He⁺ in a hard sphere with a field gradient and a magnetic field

In atomic units and without spin, H = ½(p + A)² − 2/r − 0.3(2z² − x² − y²), with A = (−y, x, 0), in the continuum ball r < 3, with ψ = 0 at its wall. Enclose E, the lowest level with L_z = −1 and odd parity in z. Levels are counted within that sector.

Bounds are rounded outwards (lower ones and floors down, upper ones up). Gaps come from the printed numbers.

Split off U = −0.3(2z² − x² − y²) + 0.5(x² + y²), which is at least −5.4 in the ball. The rest, including L_z, separates, and local energies bound its first levels:
level | orbital | at least | with U = −5.4
1 | 3d | −0.279 | −5.679
2 | 5g | 1.750 | −3.650
3 | 4d | 2.208 | −3.192
4 | 7i | 4.237 | −1.163
5 | 6g | 5.440 | 0.040
6 | 5d | 5.865 | 0.465
7 | 9l | 7.225 | 1.825
8 | 8i | 9.146 | 3.746

Try f = r²(3 − r)Y(2, −1), where Y(ℓ, m) are normalized spherical harmonics with Condon–Shortley signs.
  (2z² − x² − y²)Y(2, −1) = r²[(2/7)Y(2, −1) + (2√6/7)Y(4, −1)], and ⟨r²⟩ = 252/55.
  (x² + y²)Y(2, −1) = r²[(4/7)Y(2, −1) − (2√6/21)Y(4, −1)], and ⟨r²⟩ = 252/55.
With ⟨½p²⟩ = 2 and ⟨1/r⟩ = 1/2, E ≤ 2 − 1 − 1 − 108/275 + 72/55 ≤ 0.917, and the variance is 5.270. Temple's bound E ≥ ⟨H⟩ − variance/(ρ − ⟨H⟩) needs a floor ρ under level 2 but above ⟨H⟩, and −3.650 is too low.

To raise it, replace U by sU − 5.4(1 − s), so that every level rises with s. A floor ρ for one level then stays valid at larger s. There, each negative root of (H − ρ)v = μ(H − ρ)²v in a basis gives a floor ρ + 1/μ for one of the levels below (Lehmann). With 56 polynomials, and each s chosen beforehand from their Ritz values:
s | floor used | new floors, from level 1 | seconds, given the matrices
0.3 | 3.746 for level 8 | −3.918, −1.996, −1.288, 0.580, 1.698, 2.401, 3.601 | 0.003
0.45 | 3.601 for level 7 | −3.091, −1.231, −0.317, 1.414, 2.495, 3.413 | 0.003
0.6 | 3.413 for level 6 | −2.300, −0.480, 0.640, 2.227, 3.289 | 0.003
0.75 | 3.289 for level 5 | −1.544, 0.262, 1.576, 3.021 | 0.003
0.95 | 3.021 for level 4 | −0.589, 1.249, 2.780 | 0.003
1 | 2.780 for level 3 | −0.360, 1.496 | 0.003
With ρ = 1.496 as the floor for level 2, the single function f gives E ≥ 0.9164 − 5.270/0.5796 ≥ −8.2. Three orthogonal functions, each normalized, do better:
function | row of H | row of H² | coefficient
r²(3 − r)Y(2, −1) | 0.92, 1.30, −1.59 | 6.11, 12.88, −8.05 | 5
r²(3 − r)(r − 21/10)Y(2, −1) | 1.30, 3.94, −0.99 | 12.88, 43.56, −13.03 | −1
r⁴(3 − r)Y(4, −1) | −1.59, −0.99, 3.19 | −8.05, −13.03, 29.71 | 1
That mixture has ⟨H⟩ ≈ 3.21/27 ≈ 0.12, ⟨H²⟩ ≈ 42.78/27 ≈ 1.58 and variance 1.57, so −1.1 ≤ E ≤ 0.2.

Lehmann's lower bound is Temple's for the best mixture. Here it and Ritz's upper bound use polynomials in r, x, y and z that vanish at the wall, and Δ ≈ 1.86 is the distance to level 2.
degree | functions | Lehmann from 1.496 | Ritz | gap/Δ | seconds, given the matrices
3 | 1 | −8.2 | 1.0 | 4.9 | 0.003
4 | 2 | −1.4 | 0.5 | 1.0 | 0.003
5 | 4 | −0.64 | −0.05 | 0.32 | 0.003
6 | 6 | −0.43 | −0.20 | 0.12 | 0.003
7 | 9 | −0.372 | −0.303 | 0.037 | 0.004
9 | 16 | −0.3599 | −0.3538 | 0.0033 | 0.004
11 | 25 | −0.35950 | −0.35919 | 1.7e-4 | 0.004
13 | 36 | −0.359484 | −0.359467 | 9.1e-6 | 0.004
16 | 56 | −0.35947602 | −0.35947559 | 2.3e-7 | 0.005
The first floor, −3.650, is below E itself.

The best function has ⟨2z² − x² − y²⟩ ≈ 4.83 (f has 1.31) and ⟨x² + y²⟩ ≈ 1.19 (f has 2.62), and its largest weights are 0.6812 on Y(2, −1), 0.2806 on Y(4, −1), 0.0360 on Y(6, −1), 0.0021 on Y(8, −1) and 6.7e-5 on Y(10, −1) (uncertified).

Scaling the applied fields:
factor | steps in s | level 2's floor before | after | lower | upper
0.1 | 1 | 2.110 | 2.521 | 0.59701 | 0.59702
0.3 | 1 | 0.830 | 2.298 | 0.37868 | 0.37869
0.7 | 3 | −1.730 | 1.624 | −0.01828 | −0.01827
1 | 6 | −3.650 | 1.496 | −0.35948 | −0.35947
1.3 | 7 | −5.570 | 1.259 | −0.77635 | −0.77632